A local average in the Ising antiferromagnet in a field on a two-dimensional net with coordination 4

The infinite net has sites A, B, C and D in each cell (x,y). The bonds are A–B, A–C, A–D, A–D(0,−1), B–C(1,0), B–C(1,−1), B–D, C–D and their translates, where a bare letter means cell 0. Each site has a spin + or −, and δᵢⱼ is 1 for equal spins and 0 otherwise, while uᵢ is 1 for + and 0 for −. The Boltzmann weight has a factor (2/3)^δᵢⱼ for each bond and 5^uᵢ for each site. Up to a shift of the energy's zero, that is H = −ΣJσᵢσⱼ − hΣσᵢ with βJ = −0.203 and βh = 0.805. Bound ⟨uᵢ⟩ on site B, averaged over the lattice's symmetries, in any periodic Gibbs state.

Bounds are rounded outwards (lower ones down, upper ones up), and the gaps between them come from the printed numbers.

Averaging over lattice symmetries keeps a state Gibbs. In a Gibbs state any finite set of free sites has Boltzmann probabilities given its boundary (the Dobrushin–Lanford–Ruelle equations), but the boundary's distribution is unknown. So any quantity's average lies between its least and greatest conditional mean, and terms that average to zero by symmetry may be added to it first. The tables give these conditional means, with one boundary state for each distinct row of means, and in each ⟨X⟩ is the wanted average.

Let site 0 = B be free, with the boundary 1 = A, 2 = C(1,0), 3 = C(1,−1), 4 = D. Take X = u₀ and Y = (u₂ + u₃)/2. By symmetry ⟨X⟩ = ⟨Y⟩.
boundary | odds +:− | X | Y | X − (1/4)(X − Y) | X − (1/7)(X − Y)
++++ | 80:81 | 80/161 | 1 | 401/644 | 0.569
+++− | 20:9 | 20/29 | 1 | 0.767 | 0.734
++−+ | 20:9 | 20/29 | 1/2 | 0.642 | 0.663
++−− | 5:1 | 5/6 | 1/2 | 0.750 | 0.786
+−−+ | 5:1 | 5/6 | 0 | 0.625 | 0.714
+−−− | 45:4 | 45/49 | 0 | 0.689 | 0.787
−++− | 5:1 | 5/6 | 1 | 0.875 | 0.857
−+−− | 45:4 | 45/49 | 1/2 | 0.814 | 589/686
−−−− | 405:16 | 405/421 | 0 | 0.721 | 0.825
X − (1/4)(X − Y) is least at ++++, so ⟨X⟩ ≥ 401/644. X − (1/7)(X − Y) is greatest at −+−−, so ⟨X⟩ ≤ 589/686.

Let sites 0 = A and 1 = B be free, with the boundary 2 = C, 3 = D, 4 = D(0,−1), 5 = C(1,0), 6 = C(1,−1). Take X = u₁, Y = (u₂ + u₅ + u₆)/3, V = δ₀₂ and W = δ₁₃. By symmetry ⟨X⟩ = ⟨Y⟩ and ⟨V⟩ = ⟨W⟩.
boundary | odds ++:+−:−+:−− | X | Y | V | W | X − (3/11)(X − Y) − (3/17)(V − W) | X − (3/10)(X − Y) − (4/33)(V − W)
+++++ | 1600:1620:1620:729 | 0.578 | 1 | 0.578 | 0.578 | 0.693 | 0.705
++++− | 400:180:405:81 | 0.755 | 2/3 | 290/533 | 0.755 | 0.768 | 0.754
+++−− | 400:80:405:36 | 805/921 | 1/3 | 160/307 | 805/921 | 0.789 | 0.7546
++−++ | 400:405:180:81 | 290/533 | 1 | 0.755 | 290/533 | 0.631 | 0.655
++−+− | 100:45:45:9 | 145/199 | 2/3 | 145/199 | 145/199 | 0.712 | 0.710
++−−− | 100:20:45:4 | 145/169 | 1/3 | 120/169 | 145/169 | 0.741 | 0.719
+−+++ | 100:45:45:9 | 145/199 | 1 | 145/199 | 54/199 | 0.722 | 0.75462
+−++− | 100:20:45:4 | 145/169 | 2/3 | 120/169 | 24/169 | 0.706 | 0.732
+−+−− | 900:80:405:16 | 435/467 | 1/3 | 0.6995 | 32/467 | 0.657 | 0.676
+−−++ | 100:45:20:4 | 120/169 | 1 | 145/169 | 49/169 | 0.689 | 0.728
+−−+− | 225:45:45:4 | 270/319 | 2/3 | 270/319 | 49/319 | 0.675 | 0.709
+−−−− | 2025:180:405:16 | 0.92536 | 1/3 | 0.83968 | 98/1313 | 0.62889 | 0.655
−++++ | 400:405:180:81 | 290/533 | 2/3 | 0.245 | 290/533 | 0.630 | 0.617
−+++− | 100:45:45:9 | 145/199 | 1/3 | 54/199 | 145/199 | 0.702 | 0.665
−++−− | 100:20:45:4 | 145/169 | 0 | 49/169 | 145/169 | 0.724 | 0.669
−+−++ | 400:405:80:36 | 160/307 | 2/3 | 116/921 | 160/307 | 0.631 | 0.613
−+−+− | 100:45:20:4 | 120/169 | 1/3 | 24/169 | 120/169 | 0.708 | 0.666
−+−−− | 225:45:45:4 | 270/319 | 0 | 49/319 | 270/319 | 0.738 | 0.676
−−+++ | 100:45:20:4 | 120/169 | 2/3 | 24/169 | 49/169 | 0.724 | 0.715
−−++− | 225:45:45:4 | 270/319 | 1/3 | 49/319 | 49/319 | 0.706 | 0.692
−−+−− | 2025:180:405:16 | 0.925 | 0 | 0.160 | 98/1313 | 0.658 | 0.637
−−−++ | 900:405:80:16 | 0.6995 | 2/3 | 32/467 | 0.3005 | 0.731 | 0.718
−−−+− | 2025:405:180:16 | 0.840 | 1/3 | 98/1313 | 0.160 | 0.717 | 0.698
−−−−− | 18225:1620:1620:64 | 0.9218 | 0 | 0.0782 | 0.0782 | 0.670 | 0.645
X − (3/11)(X − Y) − (3/17)(V − W) is least at +−−−−, so ⟨X⟩ ≥ 0.6288. X − (3/10)(X − Y) − (4/33)(V − W) is greatest at +−+++, so ⟨X⟩ ≤ 0.7547.

Let sites 0 = A, 1 = B and 2 = D be free, with the boundary 3 = C, 4 = D(0,−1), 5 = C(1,0), 6 = C(1,−1), 7 = A(0,1). Take X = u₁, Y = (u₅ + u₆)/2, V = (u₀ + u₂)/2 and W = (u₄ + u₇)/2. By symmetry ⟨X⟩ = ⟨Y⟩ and ⟨V⟩ = ⟨W⟩.
boundary | X | Y | V | W | X − (17/75)(X − Y) + (1/37)(V − W) | X − (18/73)(X − Y) + (1/37)(V − W)
+++++ | 0.6334 | 1 | 0.6334 | 1 | 0.707 | 0.714
++++− | 0.609 | 1 | 0.702 | 1/2 | 0.703 | 0.711
+++−+ | 0.795 | 1/2 | 0.609 | 1 | 0.718 | 0.712
+++−− | 410/527 | 1/2 | 0.679 | 1/2 | 0.720 | 0.7143
++−−+ | 0.897 | 0 | 0.594 | 1 | 0.683 | 0.665
++−−− | 205/231 | 0 | 0.665 | 1/2 | 0.691 | 0.673
+−++− | 0.581 | 1 | 410/527 | 0 | 0.697 | 0.705
+−+−− | 0.757 | 1/2 | 0.757 | 0 | 0.719 | 0.714
+−−−− | 0.8753 | 0 | 585/787 | 0 | 0.697 | 0.680
−++++ | 0.5809 | 1 | 410/527 | 1 | 0.6699 | 0.678
−+++− | 130/231 | 1 | 0.827 | 1/2 | 0.671 | 0.679
−++−+ | 0.757 | 1/2 | 0.757 | 1 | 0.692 | 0.687
−++−− | 585/787 | 1/2 | 0.809 | 1/2 | 0.697 | 0.692
−+−−+ | 0.8753 | 0 | 585/787 | 1 | 0.670 | 0.653
−+−−− | 0.86695 | 0 | 0.79713 | 1/2 | 0.678 | 0.661
−−++− | 0.542 | 1 | 0.881 | 0 | 0.670 | 0.679
−−+−− | 0.7273 | 1/2 | 0.8670 | 0 | 0.699 | 0.695
−−−−− | 0.857 | 0 | 0.857 | 0 | 0.686 | 0.669
X − (17/75)(X − Y) + (1/37)(V − W) is least at −++++, so ⟨X⟩ ≥ 0.6699. X − (18/73)(X − Y) + (1/37)(V − W) is greatest at +++−−, so ⟨X⟩ ≤ 0.7143.

Using every such identity gives a linear program for the boundary states' probabilities. Each row below adds one set of free sites, which replaces any that it contains. Gaps are relative to |⟨uᵢ⟩ − 1/2|, the distance from random states, which is 0.200 at the last row's midpoint.
region added | unknowns | ⟨uᵢ⟩ ≥ | ⟨uᵢ⟩ ≤ | gap | time
each single site | 22 | 0.673 | 0.714 | 21% | 0.02 s
A, D | 19 | 0.674 | 0.712 | 19% | 0.01 s
A, B | 41 | 0.688 | 0.707 | 9.5% | 0.02 s
C(1,−1), B | 77 | 0.6961 | 0.7046 | 4.3% | 0.04 s
A, B, D | 56 | 0.6962 | 0.7045 | 4.2% | 0.02 s
A, B, C | 96 | 0.6975 | 0.7028 | 2.7% | 0.04 s
A, B, C, D | 60 | 0.6975 | 0.7027 | 2.6% | 0.02 s
A, B, D, A(0,1), B(0,1) | 188 | 0.6994 | 0.7010 | 0.80% | 0.1 s
A, B, D, A(0,1), B(0,1), D(0,1) | 132 | 0.6995 | 0.7009 | 0.70% | 0.08 s
A, B, C, D, A(0,1), B(0,1), C(0,1) | 252 | 0.6995 | 0.7009 | 0.70% | 0.5 s

In row 9, the range is [0.5585, 0.8940] from one region and its own symmetries alone, [0.6874, 0.7054] with identities between single sites and [0.6994, 0.7011] with those between pairs. The largest shifts, in total variation, that each neighbour alone can cause in a site's distribution sum to as much as 4×900/4669 ≈ 0.771, so Dobrushin's criterion proves the Gibbs state unique. With the weight (2/3)^(δᵢⱼ) changed to w^(δᵢⱼ), row 9 gives [0.5710, 0.6029] at w = 1/3, [0.6343, 0.6432] at w = 1/2, [0.7538, 0.7540] at w = 4/5 and [0.7844, 0.7846] at w = 7/8.